Young-diagram inequalities for an SU(3) strip with four sites, one square and one pentagon per cell

For each n ∈ ℤ, the sites aₙ, bₙ, cₙ and dₙ have three states (colours), P swaps two sites, and

H = Σₙ [P(aₙ, bₙ) + P(aₙ, dₙ) + P(dₙ, aₙ₊₁) + P(bₙ, cₙ) + P(bₙ, bₙ₊₁) + 2 P(cₙ, cₙ₊₁)].

Bound the ground-state energy per cell, e, in exact rationals.

Bounds are rounded outwards (lower ones down, upper ones up), but values after ≈ are rounded to the nearest. The gap and percentages come from the printed bounds.

Averaged over n, let x = ⟨P(aₙ, bₙ)⟩, y = ⟨P(aₙ, dₙ) + P(dₙ, aₙ₊₁)⟩/2, z = ⟨P(bₙ, cₙ)⟩, u = ⟨P(bₙ, bₙ₊₁)⟩ and v = ⟨P(cₙ, cₙ₊₁)⟩, so that e = x + 2y + z + u + 2v. A block here is two groups of sites, with one coupling inside each and one between them. The sum P(A) of all swaps in a group equals Σ(column − row) over the boxes of its Young diagram, which has at most three rows and is written by row lengths. The swaps across are P(A; B) = P(A ∪ B) − P(A) − P(B), and α⊗β → γ gives the diagrams of A, B and A ∪ B. A block's lowest level, averaged over its images under the lattice's symmetries, is a linear inequality on the means, and a linear program combines these.

Single bonds give x ≥ −1, y ≥ −1, z ≥ −1, u ≥ −1 and v ≥ −1, so e ≥ −1 − 2 − 1 − 1 − 2 = −7. Such blocks of three gain nothing in x, y, z, u and v alone.

Blocks of four sites:
- P(d₁, b₂, d₂; a₂) is least for [21]⊗[1] → [211], at −2 − 0 = −2, so x + 2y ≥ −2 (the last optimum had −3).
- P(b₁, c₂; c₁, b₂) is least for [11]⊗[2] → [211], at −2 + 1 − 1 = −2, tied with [2]⊗[11] → [211] and [2]⊗[2] → [22], so 2z + u + v ≥ −2 (was −4).
Then e = (x + 2y) + (1/2)(2z + u + v) + (1/2)u + (3/2)v ≥ −2 − 1 − 1/2 − 3/2 = −5. An optimal point is x = 0, y = −1, z = 0, u = −1, v = −1. Such blocks of five or six gain nothing in x, y, z, u and v alone.

Bring in the uncoupled p = ⟨P(aₙ, aₙ₊₁)⟩, which must cancel in the end:
- P(d₁, b₂, d₂, a₃; a₂) is least for [22]⊗[1] → [221], at −2 − 0 = −2, tied with [31]⊗[1] → [311], so x + 2y + p ≥ −2.
- P(b₁, a₂, b₃; b₂) is least for [21]⊗[1] → [211], at −2 − 0 = −2, so x + 2u ≥ −2.
- 2P(a₁, a₂; d₁) − P(a₁, a₂) is least for [11]⊗[1] → [111], at 2(−3 + 1) − (−1) = −3, tied with [2]⊗[1] → [21], so 4y − p ≥ −3.
- P(c₁, b₂, c₃; c₂) is least for [21]⊗[1] → [211], at −2 − 0 = −2, so z + 2v ≥ −2.
Then e = (1/4)(x + 2y) + (1/4)(x + 2y + p) + (1/2)(x + 2u) + (1/4)(4y − p) + (z + 2v) ≥ −1/2 − 1/2 − 1 − 3/4 − 2 = −19/4 = −4.75. An optimal point is x = −1/2, y = −3/4, z = 0, u = −3/4, v = −1, p = 0.

All two-group blocks of up to six among nine consecutive sites (ordered a₁, b₁, c₁, d₁, a₂, …), with 23 unknowns, give e ≥ −4.6822 from 13 inequalities, a separate certificate that is not printed. The uncoupled p was picked with hindsight, by trying subsets of the means in this program's certificate.

From above, take products of antisymmetrized blocks. A swap is −1 inside one, and between blocks its mean is the chance of equal colours. Periods of 1, 2 and 3 cells were searched.
- Single sites, repeated every two cells: give colour 1 to a₁, c₁, a₂, colour 2 to b₁, d₁, c₂, d₂ and colour 3 to b₂. Then x = 0, y = 0, z = 0, u = 0 and v = 0, so e ≤ 0.
- Pairs, repeated every three cells: antisymmetrize d₁a₂ in colours {1, 2}, b₂b₃ in colours {1, 3}, c₂c₃ in colours {2, 3}, d₂a₃ in colours {2, 3} and d₃a₄ in colours {1, 3}; give colour 1 to c₁ and colour 2 to b₁. Then x = (0 + 2×1/4)/3 = 1/6, y = (−3×1 + 3×1/4)/6 = −3/8, z = (0 + 2×1/4)/3 = 1/6, u = (2×0 − 1)/3 = −1/3 and v = (2×0 − 1)/3 = −1/3, so e ≤ −17/12 ≈ −1.4167.
- Up to three sites, repeated every three cells: antisymmetrize c₁c₂c₃ in a singlet, d₁a₂b₂ in a singlet, d₂a₃b₃ in a singlet and d₃a₄b₄ in a singlet. Then x = −1, y = (−3×1 + 3×1/3)/6 = −1/3, z = 1/3, u = 1/3 and v = (−2×1 + 1/3)/3 = −5/9, so e ≤ −19/9 ≈ −2.1111.

Numerically, weighted clusters of 9 sites certify e ≥ −4.393 (0.2 s for the best cluster tried), and a matrix-product state of bond dimension 32 certifies e ≤ −3.211 (7 s). The gap between the rational bounds −4.6822 (from all two-group blocks) and −19/9 is 2.57, about 46% of the best upper bound's depth below the infinite-temperature energy of 7/3.

The matrix-product state has x = −0.538, y = −0.570, z = −0.023, u = −0.291, v = −0.610 and p = 0.317 (uncertified).

With coupling J on the v bonds, e = x + 2y + z + u + Jv. Keep to coupled pairs. Other blocks then matter too:
- P(b₁, c₂, b₃; b₂) is least for [21]⊗[1] → [211], at −2 − 0 = −2, so z + 2u ≥ −2.

J | optimal x, y, z, u, v | e ≥
0 to 1/3 | 0, −1, −1, −1/2, 1/2 | −7/2 + (1/2)J
1/3 to 4 | 0, −1, 0, −1, −1 | −3 − J